A moment hierarchy for Cr₁₂Mn₆ as a hexagonal prism with all its sides capped

Sites 1…12 are Cr³⁺ (s = 3/2); sites 13…18 are Mn²⁺ (s = 5/2). H = Σ J Sᵢ·Sⱼ over 42 bonds (model values, cm⁻¹):
J = 12 on 1–2, 1–6, 2–3, 3–4, 4–5, 5–6, 7–8, 7–12, 8–9, 9–10, 10–11, 11–12
J = 8 on 1–7, 1–13, 1–18, 2–8, 2–13, 2–14, 3–9, 3–14, 3–15, 4–10, 4–15, 4–16, 5–11, 5–16, 5–17, 6–12, 6–17, 6–18, 7–13, 7–18, 8–13, 8–14, 9–14, 9–15, 10–15, 10–16, 11–16, 11–17, 12–17, 12–18
It has 7.8×10¹¹ states and 24 site symmetries. Enclose its ground-state energy E₀.

Bounds are rounded outwards (lower ones down, upper ones up). Gaps and percentages come from the printed bounds.

Luttinger–Tisza. As a matrix, J + diag(μ) ⪰ 0 for μ = 32 on {1…12} and 8 on {13…18}. Then H + ½Σ μSᵢ² is a sum of squares, and E₀ ≥ −½Σ μ s(s+1) = −½(12×32×3.75 + 6×8×8.75) ≥ −930.00. With s² instead, unentangled states have ⟨H⟩ ≥ −582.00.

Or split H into solvable pieces and their symmetry images, and add up the minima. S(A) sums the spins on the sites A:
  (8/3) S₁·S(2,6,7) ≥ −(8/3)×(3/2)×(9/2 + 1) = −22 [12 images]
  (10/3) S(1,2,13)² ≥ (10/3)×(1/2)×(3/2) = 5/2 [12 images]
  (2/3) S(1,7,13)² ≥ (2/3)×(1/2)×(3/2) = 1/2 [12 images]
Pairs in several pieces get their full J: 20/3 + 2×8/3 = 12 on 1–2; 2×8/3 + 2×4/3 = 8 on 1–7; 20/3 + 4/3 = 8 on 1–13 (and pairs equivalent by symmetry). Subtract the squares' s(s+1) terms, 96×(15/4) + 48×(35/4) = 780. So E₀ ≥ −12×22 + 12×5/2 + 12×1/2 − 780 = −1008.

From above, couple spins of sizes a and b to c (a ⊗ b → c), step by step. In a coupled state Sᵢ acts as gᵢS(A) (projection theorem), with g = 1 at first. Joining A to B adds the energy K times the product S(A)·S(B), where K = Σ J gᵢgⱼ over the bonds between them:
  Align S(1,3,5,8,10,12) to 9: g = 1/6.
  Align S(2,4,6,7,9,11) to 9: g = 1/6.
  Align S(13…18) to 15: g = 1/6.
  S(1,3,5,8,10,12) with S(2,4,6,7,9,11), 9 ⊗ 9 → 8: product (72 − 90 − 90)/2 = −54, K = 12×12×(1/6)×(1/6) + 6×8×(1/6)×(1/6) = 16/3, energy −288; g scales by 1/2 and 1/2.
  S(1…12) with S(13…18), 8 ⊗ 15 → 7: product (56 − 72 − 240)/2 = −128, K = 24×8×(1/12)×(1/6) = 8/3, energy −1024/3.
So E₀ ≤ −288 − 1024/3 = −1888/3, with S = 7.

Matrix-product states of spin 7 keeping 10, 30, 100 and 300 multiplets (46 s) certify E₀ ≤ −643.23, −671.77, −681.06 and −682.60. From below, minimize ⟨H⟩ over moments that obey ⟨O†O⟩ ≥ 0 for O in a growing span of operators, and two commutator conditions that any ground state meets. Quadratics are Sᵢ·Sⱼ, Sᵢ×Sⱼ and the symmetric traceless tensors SᵢᵃSⱼᵇ (also with i = j). Gaps are relative to the best trial energy, −682.60:
  the identity and the 18 spins, which is Luttinger–Tisza with the best μ (13 moments, <0.1 s): E₀ ≥ −930.00, gap 36%
  + quadratics on the 42 bonds (178 moments, 0.1 s): E₀ ≥ −721.51, gap 5.7%
  + quadratics on 96 pairs within distance 2 (500 moments, 0.6 s): E₀ ≥ −704.35, gap 3.2%
  + quadratics on all 153 pairs (590 moments, 2 s): E₀ ≥ −701.14, gap 2.7%
  + ⟨[H, Sᵢ·Sⱼ×Sₖ]⟩ = 0 (590 moments, 2 s): E₀ ≥ −700.54, gap 2.6%
  + ⟨[O†, [H, O]]⟩ ≥ 0 (590 moments, 7 s): E₀ ≥ −698.22, gap 2.3%
  + Sᵢ(Sⱼ·Sₖ) and Sᵢ·Sⱼ×Sₖ on connected sites (4066 moments, 52 s): E₀ ≥ −688.02, gap 0.79%
So −38.224 ≤ E₀/18 ≤ −37.922. Entanglement gains at least −582 + 682.6 = 100.6 cm⁻¹, and the enclosure's width, 5.42, is 5.4% of that.

The quadratics gain 228.86 in reaching −701.14. That bound falls to −730.31 (13% of the gain lost) without Sᵢ·Sⱼ, falls to −852.28 (66% of the gain lost) without Sᵢ×Sⱼ and falls to −701.48 (under 1% of the gain lost) without the tensors.

Uncertified mean ⟨Sᵢ·Sⱼ⟩ in the last relaxation (trial state in brackets), for 108 of the 153 pairs:
  distance 1: −1.65 (−1.66) on 12 pairs like 1–2, −1.38 (−1.46) on 6 pairs like 1–7, −2.00 (−1.95) on 24 pairs like 1–13
  distance 2: 1.78 (1.86) on 12 pairs like 1–3, 1.99 (2.02) on 12 pairs like 1–8, −1.08 (−1.26) on 24 pairs like 1–14, 5.33 (5.66) on 6 pairs like 13–14
  distance 3: −1.28 (−1.23) on 6 pairs like 1–4
  distance 4: 1.68 (1.78) on 6 pairs like 1–10
The pieces' gap of 48% arises as the trial state's unrounded correlations give (8/3) S₁·S(2,6,7) ≈ −12.7 against −22, (10/3) S(1,2,13)² ≈ 17 against 2.5 and (2/3) S(1,7,13)² ≈ 3.7 against 0.5.

With ⟨H⟩ at most the trial energy, quadratics and commutators certify that in any ground state ⟨Sᵢ·Sⱼ⟩, averaged over the 24 pairs like 1–13, is in [−2.63, −1.45], out of [−5.25, 3.75]. Likewise S(S+1) ≤ 95.6, so the total spin is at most 9.